# Onsager's bound, improved by the squares of the random-phase approximation: 6 electrons in 6 orbitals of dioxirane with its C–H5 bond stretched to 2.25 Å

Dioxirane (CH₂O₂, SMILES C1OO1, with its heavy atoms numbered from the left), with its C–H5 bond stretched from 1.09 to 2.25 Å. Bond lengths in Å: O2–O3 1.40; C–O3 1.36. We keep 6 electrons in 6 localized RHF/6-31G* orbitals, and freeze the other 18. Filled in the mean field: 1 = σ(O2–O3), 2 = σ(C–O3), 3 = σ(C–H5). Empty: 4 = σ*(O2–O3), 5 = σ*(C–H5), 6 = σ*(C–O3). The exchange integrals (pq|pq) listed below are rounded up, to keep the repulsion positive.

H = Σ h_pq E_pq + ½ Σ (pq|rs) (E_pq E_rs − δ_qr E_ps), where E_pq = a†_p↑ a_q↑ + a†_p↓ a_q↓. It is defined by these rounded integrals, in millihartree, with h_pq = h_qp and (pq|rs) = (qp|rs) = (rs|pq). Any others are zero.
h11 = −3327, h22 = −3431, h33 = −1955, h44 = −2404, h55 = −1926, h66 = −2322, h12 = −372, h13 = 51, h14 = 249, h15 = −12, h16 = 49, h23 = −51, h24 = 88, h25 = 40, h26 = 152, h34 = −4, h35 = −393, h36 = −66, h45 = 12, h46 = −51, h56 = −81
(11|11) = 761, (11|22) = 547, (11|33) = 246, (11|44) = 699, (11|55) = 289, (11|66) = 491, (22|22) = 811, (22|33) = 305, (22|44) = 533, (22|55) = 348, (22|66) = 675, (33|33) = 444, (33|44) = 235, (33|55) = 447, (33|66) = 336, (44|44) = 701, (44|55) = 276, (44|66) = 476, (55|55) = 480, (55|66) = 380, (66|66) = 645
(12|12) = 34, (13|13) = 2, (14|14) = 215, (15|15) = 5, (16|16) = 20, (23|23) = 9, (24|24) = 27, (25|25) = 13, (26|26) = 171, (34|34) = 1, (35|35) = 170, (36|36) = 17, (45|45) = 3, (46|46) = 19, (56|56) = 24
(11|12) = 30, (11|13) = −14, (11|15) = 14, (11|16) = −43, (11|23) = −3, (11|24) = −32, (11|25) = −23, (11|26) = −84, (11|35) = 81, (11|36) = 12, (11|46) = 10, (11|56) = 15, (22|12) = 47, (22|13) = −11, (22|14) = −137, (22|15) = 4, (22|16) = −2, (22|23) = 8, (22|24) = −17, (22|25) = −23, (22|26) = −92, (22|34) = 2, (22|35) = 118, (22|36) = 27, (22|45) = −6, (22|46) = 20, (22|56) = 35, (33|12) = 16, (33|13) = 4, (33|15) = −8, (33|16) = 7, (33|23) = 8, (33|24) = −6, (33|25) = 19, (33|26) = 54, (33|35) = 3, (33|36) = 2, (33|46) = 2, (44|12) = 12, (44|13) = −11, (44|15) = 16, (44|16) = −39, (44|23) = −3, (44|24) = −21, (44|25) = −24, (44|26) = −105, (44|35) = 73, (44|36) = 12, (44|46) = 4, (44|56) = 17, (55|12) = 20, (55|13) = 3, (55|15) = −8, (55|16) = 8, (55|23) = 9, (55|24) = −9, (55|25) = 18, (55|26) = 57, (55|35) = 12, (55|36) = 4, (55|46) = 1, (55|56) = 1, (66|12) = 43, (66|13) = −11, (66|14) = −95, (66|15) = 1, (66|16) = 4, (66|23) = 8, (66|24) = −17, (66|25) = −13, (66|26) = −15, (66|34) = 1, (66|35) = 139, (66|36) = 12, (66|45) = −4, (66|46) = 16, (66|56) = 16
(12|13) = −3, (12|14) = −6, (12|15) = −4, (12|16) = −9, (12|24) = −25, (12|26) = 13, (12|34) = 1, (12|35) = 13, (12|45) = 2, (12|46) = 17, (12|56) = −1, (13|16) = 1, (13|23) = 1, (13|24) = 2, (13|25) = 2, (13|35) = −8, (13|36) = 1, (13|46) = −1, (13|56) = 2, (14|23) = 3, (14|24) = −15, (14|25) = 11, (14|26) = 82, (14|34) = −3, (14|36) = −9, (14|45) = 10, (14|46) = −30, (14|56) = −14, (15|16) = −1, (15|23) = 1, (15|24) = 2, (15|26) = −7, (15|35) = 5, (15|36) = 2, (15|46) = −2, (15|56) = 3, (16|23) = 1, (16|24) = 15, (16|25) = 1, (16|26) = 20, (16|34) = −1, (16|35) = 6, (16|36) = −1, (16|45) = −2, (16|46) = −12, (16|56) = −1, (23|25) = 8, (23|26) = 13, (23|35) = 14, (23|36) = 9, (23|46) = −1, (23|56) = 10, (24|26) = −7, (24|34) = −1, (24|35) = −6, (24|45) = −3, (24|46) = −15, (24|56) = 1, (25|26) = 23, (25|36) = 8, (25|46) = −1, (25|56) = 8, (26|34) = −1, (26|35) = 37, (26|36) = −6, (26|45) = 4, (26|46) = −12, (26|56) = −13, (34|46) = 1, (35|46) = 1, (35|56) = 4, (36|45) = −1, (36|46) = 1, (36|56) = 18, (45|56) = −1, (46|56) = 1

Proved bounds are rounded outwards, the gaps between them come from the printed numbers, and a number after “at most” is rounded up. Means, estimates and other approximate numbers below are rounded one at a time, so a list of them can miss its exact total in the last digit, and one that shows as zero may just be small. The bounds and gains that are used to compare choices come from unrounded coefficients, so a proof with rounded ones can differ from them. Choices that are combined are tuned again together, so their gains do not simply add.

The aim is to bound the lowest energy E of 6 electrons from below, by writing H as nonnegative operators plus a one-electron operator. Write E12 for E_pq with p = 1 and q = 2, n1 = E11, T12 = E12 + E21 and |A|² = A†A.

## The repulsion as a sum of squares

Measure the densities from their mean-field values: δn1 = n1 − 2, δn2 = n2 − 2, δn3 = n3 − 2, δn4 = n4, δn5 = n5 and δn6 = n6. Let X_pq be δn_p for p = q and T_pq for p < q, and W = ½ Σ (pq|rs) X_pq X_rs, summed over p ≤ q and r ≤ s. Then H − W = Σ h_pq E_pq + J − S. Here J is the mean field's Hartree potential less its Hartree energy, and S = ½ Σ (pr|rq) E_pq is the self-interaction:
J = −8424 + 3108 n1 + 3326 n2 + 1990 n3 + 2934 n4 + 2168 n5 + 3004 n6 + 186 T12 − 42 T13 − 274 T14 + 20 T15 − 76 T16 + 26 T23 − 110 T24 − 54 T25 − 244 T26 + 4 T34 + 404 T35 + 82 T36 − 12 T45 + 64 T46 + 100 T56
S = 518.5 n1 + 532.5 n2 + 321.5 n3 + 483 n4 + 347.5 n5 + 448 n6 + 41.5 T12 − 4.5 T13 − 18.5 T14 + 3.5 T15 − 26 T16 + 3 T23 − 28 T24 − 5.5 T25 − 57 T26 + 0.5 T34 + 20.5 T35 + 16.5 T36 + 0.5 T45 + 6 T46 + 19.5 T56

Completing the square in each X in turn (a Cholesky factorization) writes W as a sum of squares of Hermitian operators, whose weights are all positive: δn1 381, δn2 209, δn3 163, δn4 28, δn5 13, δn6 28, T12 13, T13 0.56, T14 79, T15 1.8, T16 4.8, T23 3.6, T24 1.3, T25 1.3, T26 24, T34 0.43, T35 32, T36 1.2, T45 0.97, T46 1.0, T56 1.6. Dropping W, as Onsager did, leaves
H ≥ −8424 − 737.5 n1 − 637.5 n2 − 286.5 n3 + 47 n4 − 105.5 n5 + 234 n6 − 227.5 T12 + 13.5 T13 − 6.5 T14 + 4.5 T15 − T16 − 28 T23 + 6 T24 − 8.5 T25 − 35 T26 − 0.5 T34 − 9.5 T35 − 0.5 T36 − 0.5 T45 + 7 T46 − 0.5 T56
A one-electron operator is least when the lowest eigenvectors of its matrix are filled with two electrons each. Its eigenvalues, rounded down, are −921, −461.4, −281.6, −104.9, 46.9 and 235.7, so E ≥ −8424 − 2·921 − 2·461.4 − 2·281.6 = −11752. Here and below, weights and slacks are shown rounded, but the weights' signs and the bounds on the eigenvalues were checked in exact arithmetic.

## A trial state

H is small enough to diagonalize numerically, so we use the ground state and its energy to choose a short trial state, allowing up to seven configurations and 26 determinants in all. For an upper bound, mix these configurations, where |↑↓2↑0↓⟩ means a†_1↑ a†_2↓ a†_3↑ a†_3↓ a†_4↑ a†_6↓ acting on the vacuum, and so on:
φ1 = |222000⟩
φ2 = |220020⟩
φ3 = |022200⟩
φ4 = |202002⟩
φ5 = |↑↑2↓0↓⟩ + |↑↓2↑0↓⟩ − 2|↑↓2↓0↑⟩ − 2|↓↑2↑0↓⟩ + |↓↑2↓0↑⟩ + |↓↓2↑0↑⟩
φ6 = |020220⟩
φ7 = |↑↓2200⟩ − |↓↑2200⟩
The determinant |222000⟩ has the energy −2·3327 − 2·3431 − 2·1955 + 761 + 811 + 444 + 4·547 + 4·246 + 4·305 − 2·34 − 2·2 − 2·9 = −11108. By the Slater–Condon rules, the lower triangle of ⟨φi|H + 11108|φj⟩ is
φ1: 0
φ2: 170, 424
φ3: 215, 0, 1702
φ4: 171, 0, 0, 1964
φ5: −492, 0, −390, −390, 23598
φ6: 0, 215, 170, 0, 0, 2120
φ7: 30, 0, −510, 0, −78, 0, 3218
Take ψ = 200 φ1 − 67 φ2 − 25 φ3 − 16 φ4 + 3 φ5 + 8 φ6 − 5 φ7. Then ⟨ψ|H + 11108|ψ⟩ = −4880118 and ⟨ψ|ψ⟩ = 45592, so E ≤ −11108 − 4880118/45592 ≤ −11215.0.

## Where the slack is

Dropping W treats every X as if it could stay at zero. But in |222000⟩ a transition density T_ia, from an orbital i to an emptier orbital a, has ⟨T_ia²⟩ = n_i − n_a, so the loss should be near ½ Σ (n_i − n_a)(ia|ia) = 215 + 5 + 20 + 27 + 13 + 171 + 1 + 170 + 17 = 639. The bounds are in fact about 537.0 apart, of which ⟨W⟩ in ψ is 459.3, and 77.7 is the one-electron operator's mean in ψ above its minimum.

## Squares that nearly vanish on the ground state

The de-excitation E_ia gives zero on the mean-field state, so a square built around it wastes little. With a little T_ia added, w E_ia + c T_ia = (w + c) E_ia + c E_ai has the form of an annihilation operator of the random-phase approximation. For any C = Σ c_pq X_pq and w > 0,
|w E_ia + C|²/w = w E_ai E_ia + ½ (T_ia C + C T_ia) + C²/w + ½ [E_ai − E_ia, C].
The two middle terms come out of W. The commutator is a one-electron operator, by [E_pq, E_rs] = δ_qr E_ps − δ_ps E_rq. The first term has to be paid for by the gap between the two orbitals' levels, which are the coefficients of n_i and n_a in the bound on H above. The operator E_ai E_ia is at most 2, and vanishes if a is empty or i is full, so for any split w = u + v with u, v ≥ 0,
2u (2 − n_i) + 2v n_a − w E_ai E_ia ≥ 0.
Subtracting this from H raises level i by 2u and lowers level a by 2v. For an estimate take C = c T_ia alone. It uses up the term ½ K T_ia² of W, where K = (ia|ia), when c + c²/w = K/2, and its commutator c (n_a − n_i) then gains c for each electron that i has more than a. The levels meet when 2w + 2c reaches their gap Δ, which gives c = KΔ/(2K + 2Δ).

| excitation i → a | K | Δ | c | w | estimated gain |
| --- | --- | --- | --- | --- | --- |
| 1 → 4 | 215 | 784.5 | 84.4 | 308 | 169 |
| 1 → 5 | 5 | 632 | 2.5 | 314 | 5 |
| 1 → 6 | 20 | 971.5 | 10 | 476 | 20 |
| 2 → 4 | 27 | 684.5 | 13 | 329 | 26 |
| 2 → 5 | 13 | 532 | 6.3 | 260 | 13 |
| 2 → 6 | 171 | 871.5 | 71.5 | 364 | 143 |
| 3 → 4 | 1 | 333.5 | 0.5 | 166 | 1 |
| 3 → 5 | 170 | 181 | 44 | 47 | 88 |
| 3 → 6 | 17 | 520.5 | 8 | 252 | 16 |

Excitations that share an orbital have to share its distance from the Fermi level, so begin with the best set that share none, leaving out any that gains under a tenth as much as the largest. That is 1 → 4, 2 → 6 and 3 → 5, for an estimated gain of 400. Once T_ia² is used up, W can stay positive only if its other terms with T_ia go too. So each further X_pq enters C with about (ia|pq)/(1 + 2c/w), less whatever any other squares already take of that coupling. Since all the levels have to fit around one Fermi level, we take w and its split into u and v from a numerical optimization of every coefficient, and then tune them to suit this rule for C.

For 1 → 4 take u = 120 and v = 70:
480 − 240 n1 + 140 n4 − 190 E41E14 ≥ 0
|190 E14 + C14|²/190 ≥ 0, with C14 = 74.8 T14 + 8 δn1 − 69.3 δn2 − 4.7 δn3 + 9.7 δn4 − 4.9 δn5 − 51.8 δn6 − 4.5 T12 − 0.1 T13 + 0.7 T15 − 1.7 T16 + 0.7 T23 − 8 T24 + 4.3 T25 + 23 T26 − 1.6 T34 − 1.7 T35 − 4.6 T36 + 5.4 T45 − 16.1 T46 − 6.8 T56
½ [E41 − E14, C14] = −74.8 n1 + 74.8 n4 + 4 T12 + 0.8 T13 − 0.85 T14 − 2.7 T15 + 8.05 T16 − 2.25 T24 − 0.05 T34 + 0.35 T45 − 0.85 T46

For 2 → 6 take u = 41 and v = 170:
164 − 82 n2 + 340 n6 − 211 E62E26 ≥ 0
|211 E26 + C26|²/211 ≥ 0, with C26 = 63.3 T26 − 56.7 δn1 − 51.1 δn2 + 34.5 δn3 − 69.9 δn4 + 36.1 δn5 − 6.1 δn6 + 8.4 T12 + 0.3 T13 + 25.6 T14 − 4.7 T15 + 12.6 T16 + 7.6 T23 − 3 T24 + 13.8 T25 − 0.4 T34 + 17.2 T35 − 3.1 T36 + 1.7 T45 − 5.1 T46 − 7.3 T56
½ [E62 − E26, C26] = −63.3 n2 + 63.3 n6 − 6.3 T12 + 4.2 T16 + 1.55 T23 + 2.55 T24 + 3.65 T25 − 22.5 T26 + 3.8 T36 − 1.5 T46 + 6.9 T56

For 3 → 5 take u = 24 and v = 16:
96 − 48 n3 + 32 n5 − 40 E53E35 ≥ 0
|40 E35 + C35|²/40 ≥ 0, with C35 = 41.1 T35 + 29.5 δn1 + 40.9 δn2 − 0.9 δn3 + 27.6 δn4 + 2 δn5 + 45.5 δn6 + 3.8 T12 − 2.6 T13 − 0.4 T14 + 1.9 T15 + 1.3 T16 + 4.2 T23 − 1.9 T24 − 0.7 T25 + 3.3 T26 + 0.1 T36 − 0.1 T45 + 0.5 T46 + 1.7 T56
½ [E53 − E35, C35] = −41.1 n3 + 41.1 n5 − 0.95 T13 − 1.3 T15 + 0.35 T23 + 2.1 T25 + 0.05 T34 − 1.45 T35 − 0.85 T36 + 0.05 T56

Subtract all these nonnegative operators from H. An exact Cholesky factorization confirms that what remains of W is still a sum of squares. Its terms in the T_ia² are roughly
0.14 T14² + 2.3 T15² + 9.2 T16² + 13 T24² + 5.5 T25² + 0.15 T26² + 0.49 T34² + 0.25 T35² + 8.3 T36²
Dropping it leaves
H ≥ −9164 − 422.7 n1 − 492.2 n2 − 197.4 n3 − 167.8 n4 − 178.6 n5 − 169.3 n6 − 225.2 T12 + 13.65 T13 − 5.65 T14 + 8.5 T15 − 13.25 T16 − 29.9 T23 + 5.7 T24 − 14.25 T25 − 12.5 T26 − 0.5 T34 − 8.05 T35 − 3.45 T36 − 0.85 T45 + 9.35 T46 − 7.45 T56
Its eigenvalues, rounded down, are −686.5, −252.1, −180.9, −180.4, −173.5 and −155, so E ≥ −9164 − 2·686.5 − 2·252.1 − 2·180.9 = −11403.

The lower bound is at most 188.0 below the upper bound. Evaluating each nonnegative part in ψ shows where that slack lies.

| part | slack |
| --- | --- |
| the bound on E41E14 | 6.3 |
| the square for 1 → 4 | 20.0 |
| the bound on E62E26 | 2.7 |
| the square for 2 → 6 | 24.4 |
| the bound on E53E35 | 8.0 |
| the square for 3 → 5 | 10.6 |
| what remains of W | 86.9 |
| the one-electron part | 29.0 |
| rounding of the total and of the rows above | 0.1 |

## What to add next

- A square for another excitation takes its exchange integral out of W, but competes for the same gaps.
- The bound on E_ai E_ia is loose when both electrons have moved from i to a. Squares of pair operators can put that slack to use. A plain square leaves a loss of K − 2c = K²/(K + Δ), which is roughly twice the pair's true correlation energy, so they should win back about half of that.
- Any sum q of the δn is an integer, so q(q + 1) ≥ 0 and q(q − 1) ≥ 0. Subtracting a multiple of the first spends some of W to lower those orbitals' levels, and of the second to raise them, which can leave more room for u and v.
- A leftover term in T_ia lets the one-electron part mix i and a without paying any repulsion. Centring the squares on another density adds that density's potential, which can cancel the term.

With every coefficient optimized numerically, the inequalities used so far would give about −11400.4. The table has a selection of candidates. Of the other excitations, we try only the five with the largest estimated gains. The last column is how much each candidate would add to that, optimized in the same way (computed, not proved).

| candidate | evidence | gain |
| --- | --- | --- |
| a square for 1 → 5 | what remains of W's T15² term is 4 in ψ, and level 5 is now 244 above level 1 | 5.0 |
| a square for 1 → 6 | what remains of W's T16² term is 18 in ψ, and level 6 is now 253 above level 1 | 9.4 |
| a square for 2 → 4 | what remains of W's T24² term is 25 in ψ, and level 4 is now 324 above level 2 | 15.6 |
| a square for 2 → 5 | what remains of W's T25² term is 10 in ψ, and level 5 is now 314 above level 2 | 6.3 |
| a square for 3 → 6 | what remains of W's T36² term is 15 in ψ, and level 6 is now 28 above level 3 | 8.5 |
| pair squares for 1 → 4 | ½ K²/(K + Δ) ≈ 23.1 | 18.2 |
| pair squares for 2 → 6 | ½ K²/(K + Δ) ≈ 14.0 | 13.1 |
| pair squares for 3 → 5 | ½ K²/(K + Δ) ≈ 41.2 | 14.2 |
| a downward shift of levels 3 and 5 | now at −197 and −179 | 0.0 |
| an upward shift of levels 3 and 5 | now at −197 and −179 | 0.0 |
| new centres | T35 has the coefficient −8, and level 5 is now 19 above level 3 | 8.3 |

Go through the best candidates in order of gain, keeping each that still adds enough to those already kept, up to three now and two more in a second and last round. What counts as enough is set afresh in each round, from its best gain and the distance to the upper bound. Take pair squares for 1 → 4, a square for 2 → 4 and pair squares for 3 → 5, for a bound of about −11352.5.

After that the others would add: a square for 1 → 5, 6.2; a square for 1 → 6, 7.6; a square for 2 → 5, 7.6; a square for 3 → 6, 6.3; pair squares for 2 → 6, 13.6; a downward shift of levels 3 and 5, 0.0; an upward shift of levels 3 and 5, 0.0; new centres, 7.5. None of these is much more than a tenth of the distance to the upper bound, so stop there.

## The improved proof

Start again from Onsager's form of H, with new weights and with operators D in place of the C. The weights are found as before, and the D follow the same rule as the C. With that rule and the rounding, the proof can fall short of the optimized bound.

With the pair operator P_p = a_p↓ a_p↑, the bound on E_ai E_ia still holds after subtracting 2u |P_i†|² + 2v |P_a|². Put in their place 2u |P_i† + t P_a†|² + 2v |P_a + t P_i|², which nearly vanish if −t is near the amplitude for moving the pair from i to a. Since 2 (P_a†P_i + P_i†P_a) = T_ia² − 2 E_ai E_ia + n_a − n_i, 2|P_i|² ≤ n_i and 2|P_a†|² ≤ 2 − n_a, that gives
2u (2 − n_i) + 2v n_a + ½ s (T_ia² + n_a − n_i) + u t² (2 − n_a) + v t² n_i − w E_ai E_ia ≥ 0,
where s = 2 (u + v) t and w = u + v + s. We round u t² and v t² up.

For 1 → 4 take u = 110, v = 56 and s = 64, so that t ≈ 0.19:
448.2 − 249.9 n1 + 139.9 n4 + 32 T14² − 230 E41E14 ≥ 0
|230 E14 + D14|²/230 ≥ 0, with D14 = 57.9 T14 + 8.9 δn1 − 83.1 δn2 − 5.8 δn3 + 11.3 δn4 − 6 δn5 − 62.1 δn6 − 6 T12 + 0.8 T15 − 1.6 T16 + 0.9 T23 − 8.5 T24 + 5.1 T25 + 29.7 T26 − 2 T34 − 1.8 T35 − 5.5 T36 + 6.3 T45 − 19.7 T46 − 8.1 T56
½ [E41 − E14, D14] = −57.9 n1 + 57.9 n4 + 4.25 T12 + T13 − 1.2 T14 − 3.15 T15 + 9.85 T16 − 3 T24 + 0.4 T45 − 0.8 T46

For 2 → 6 take u = 9 and v = 160:
36 − 18 n2 + 320 n6 − 169 E62E26 ≥ 0
|169 E26 + D26|²/169 ≥ 0, with D26 = 59.9 T26 − 54.5 δn1 − 46.7 δn2 + 32.5 δn3 − 66.9 δn4 + 33.9 δn5 − 5.4 δn6 + 7.8 T12 + 0.4 T13 + 21.8 T14 − 4.5 T15 + 11.9 T16 + 6.9 T23 − 2.3 T24 + 12.8 T25 − 0.3 T34 + 14.7 T35 − 2.7 T36 + 1.4 T45 − 4.2 T46 − 6.6 T56
½ [E62 − E26, D26] = −59.9 n2 + 59.9 n6 − 5.95 T12 + 3.9 T16 + 1.35 T23 + 2.1 T24 + 3.3 T25 − 20.65 T26 + 3.45 T36 − 1.15 T46 + 6.4 T56

For 3 → 5 take u = 24, v = 9 and s = 26, so that t ≈ 0.39:
103.6 − 59.6 n3 + 27.2 n5 + 13 T35² − 59 E53E35 ≥ 0
|59 E35 + D35|²/59 ≥ 0, with D35 = 41.4 T35 + 37.2 δn1 + 51.5 δn2 − 1.2 δn3 + 34.9 δn4 + 2.4 δn5 + 57.5 δn6 + 4.4 T12 − 3.3 T13 − 0.5 T14 + 2.4 T15 + 1.8 T16 + 5.3 T23 − 1.8 T24 − 0.9 T25 + 5.1 T26 + 0.2 T36 − 0.1 T45 + 0.3 T46 + 2.1 T56
½ [E53 − E35, D35] = −41.4 n3 + 41.4 n5 − 1.2 T13 − 1.65 T15 + 0.45 T23 + 2.65 T25 + 0.05 T34 − 1.8 T35 − 1.05 T36 + 0.1 T56

For 2 → 4 take u = 26 and v = 0:
104 − 52 n2 − 26 E42E24 ≥ 0
|26 E24 + D24|²/26 ≥ 0, with D24 = 9.5 T24 − 17.6 δn1 − 12.2 δn2 − 3.2 δn3 − 11.4 δn4 − 4.8 δn5 − 10.5 δn6 − 14.4 T12 + T13 − T14 + 1.2 T15 + 8.8 T16 + 0.3 T23 + 0.4 T25 − 0.3 T26 − 0.7 T34 − 0.8 T35 − 0.3 T36 − 1.4 T45 − 9.5 T46 + 0.2 T56
½ [E42 − E24, D24] = −9.5 n2 + 9.5 n4 + 0.5 T12 − 7.2 T14 + 0.35 T23 − 0.4 T24 + 0.7 T25 + 4.75 T26 + 0.15 T34 + 0.2 T45 − 0.15 T46

Subtract all these nonnegative operators from H. An exact Cholesky factorization confirms that what remains of W is still a sum of squares. Its terms in the T_ia² are roughly
0.17 T14² + 2.2 T15² + 6.1 T16² + 0.13 T24² + 5.4 T25² + 0.090 T26² + 0.46 T34² + 0.23 T35² + 8.3 T36²
Dropping it leaves
H ≥ −9115.8 − 429.7 n1 − 498.1 n2 − 185.5 n3 − 160.3 n4 − 174.1 n5 − 145.9 n6 − 226.3 T12 + 13.7 T13 + 1.9 T14 + 9.3 T15 − 14.75 T16 − 30.15 T23 + 7.3 T24 − 15.15 T25 − 19.1 T26 − 0.7 T34 − 7.7 T35 − 2.9 T36 − 1.1 T45 + 9.1 T46 − 7 T56
Its eigenvalues, rounded down, are −694.4, −253.7, −171.5, −171.2, −163.7 and −139.4, so E ≥ −9115.8 − 2·694.4 − 2·253.7 − 2·171.5 = −11355.

The lower bound is at most 140.0 below the upper bound. Evaluating each nonnegative part in ψ shows where that slack lies.

| part | slack |
| --- | --- |
| the bound on E41E14 | 2.2 |
| the square for 1 → 4 | 7.4 |
| the bound on E62E26 | 2.1 |
| the square for 2 → 6 | 28.8 |
| the bound on E53E35 | 0.4 |
| the square for 3 → 5 | 3.8 |
| the bound on E42E24 | 0.7 |
| the square for 2 → 4 | 13.1 |
| what remains of W | 54.9 |
| the one-electron part | 26.6 |

## Result

So −11355.0 ≤ E ≤ −11215.0 is proved for this Hamiltonian. The window is 140.0 millihartree wide, against the 107 by which the upper bound lies below the mean-field determinant. Diagonalizing in floating point gives E ≈ −11224.0, which isn't part of the proof.